Three electrons on a ring with a well

Three electrons (ħ = m = 1) move in the continuum on a ring of circumference 12, with −6 ≤ x ≤ 6, in the potential v(x) = −0.5χ[−0.25, 0.25], where χ is 1 on its interval and 0 elsewhere. They have the softened Coulomb repulsion w(r) = 1/√(r² + 1) along the chord r = (12/π)|sin(πΔx/12)|. E is the lowest doublet without flux. What does a flux Φ of half a quantum do?

Bounds, including those on w and one-electron levels, are rounded outwards (lower ones down, upper ones up). Tabulated gaps come from the printed numbers.

The lowest one-electron levels are:
Φ | orbital | free wavenumber | energy to first order in v | certified at least
0 | 1 | 0 | 0 − 0.021 | −0.035
0 | 2, 3 | ±(1/6)π | 0.137 − 0.021 ± 0.021 | 0.097, 0.136
0 | 4, 5 | ±(1/3)π | 0.548 − 0.021 ± 0.020 | 0.509, 0.547
½ | 1, 2 | ±(1/12)π | 0.034 − 0.021 ± 0.021 | −0.021, 0.034
½ | 3, 4 | ±(1/4)π | 0.308 − 0.021 ± 0.020 | 0.268, 0.307
Dropping w gives E ≥ −2 × 0.035 + 0.097 = 0.027, and w ≥ w(12/π) ≥ 0.253 for each of three pairs raises that to 0.786.

A preliminary trial state gives E ≤ 1.16. Bazley's inequality w ≥ P[P(w + c)⁻¹P]⁻¹P − c holds for any projection P and shift c > 0. If P keeps the orbital products with energy under the cutoff 1.16 + 3c, all others stay at or above 1.16, and a finite matrix gives the bound. Projected singly, the pairs in the orbitals (1,1,2), even or odd under exchange, would trade means for harmonic means:
pair | number | ⟨w⟩ | 1/⟨1/(w + 0.3)⟩ − 0.3
(1,1) even | 1 | 0.497 | 0.435
(1,2) odd | 1.5 | 0.427 − 0.124 ≈ 0.303 | 0.295
(1,2) even | 0.5 | 0.427 + 0.124 ≈ 0.551 | 0.482
First order is about 0.027 + 0.497 + 1.5 × 0.303 + 0.5 × 0.551 ≈ 1.254. The cutoff 2.06 keeps 82 doublets and gives 1.154. The best trial state's main configurations in the first eight orbitals have these uncertified weights.
orbitals | energy | in that matrix's lowest state | in the best trial state
(1,1,2) | −2 × 0.035 + 0.097 = 0.027 | 0.7932 | 0.7904
(2,3,3) | 0.097 + 2 × 0.136 = 0.369 | 0.0688 | 0.0691
(1,2,2) | −0.035 + 2 × 0.097 = 0.159 | 0.0544 | 0.0551
(1,2,4) | −0.035 + 0.097 + 0.509 = 0.571 | 0.0299 | 0.0303
(1,3,5) | −0.035 + 0.136 + 0.547 = 0.648 | 0.0231 | 0.0234
(1,3,3) | −0.035 + 2 × 0.136 = 0.237 | 0.0199 | 0.0201
(1,1,4) | −2 × 0.035 + 0.509 = 0.439 | 0.0029 | 0.0030
all others | – | 0.0078 | 0.0086

Rayleigh–Ritz gives upper bounds, and gaps are relative to w's effect, 1.13.
c | cutoff | states | lower | upper | gap | time
0.3 | 2.06 | 82 | 1.1548 | 1.1561 | 0.12% | 50 ms
1 | 4.16 | 244 | 1.15558 | 1.15577 | 0.017% | 90 ms
3 | 10.16 | 904 | 1.155701 | 1.155716 | 0.0013% | 0.60 s
At the fixed cutoff 4.16, c = 0.05 gives 1.15532, c = 0.5 gives 1.15550, c = 1 gives 1.15558 and c = 1.1 gives only the omitted states' 4.16 − 3 × 1.1 = 0.86. Altogether 1.155701 ≤ E ≤ 1.155716. Even without w, the enclosures of the orbital energies would leave a gap of 1.3×10⁻⁵.

The same method encloses the other states.
state | bound without w | main orbitals and weight | lower | upper | minus E
lowest quartet at Φ = 0 | 0.198 | (1,2,3), 99% | 1.187542 | 1.187555 | [0.031826, 0.031854]
lowest doublet at Φ = ½ | −0.008 | (1,1,2), 79% | 1.125711 | 1.125726 | [−0.030005, −0.029975]
lowest quartet at Φ = ½ | 0.281 | (1,2,3), 99% | 1.265970 | 1.265984 | [0.110254, 0.110283]
The flux lowers the ground state by between 0.029975 and 0.030005. The ground state is a doublet at both fluxes.

Other repulsions give:
w | ground state at Φ = 0 | at Φ = ½ | shift
0.1/√(r² + 1) | doublet [0.14995, 0.14998] | doublet [0.11701, 0.11703] | [−0.03297, −0.03292]
0.25/√(r² + 1) | doublet [0.32792, 0.32795] | doublet [0.29644, 0.29647] | [−0.03151, −0.03145]
0.5/√(r² + 1) | doublet [0.61423, 0.61427] | doublet [0.58387, 0.58391] | [−0.03040, −0.03032]
1.5/√(r² + 1) | doublet [1.66914, 1.66917] | doublet [1.63899, 1.63903] | [−0.03018, −0.03011]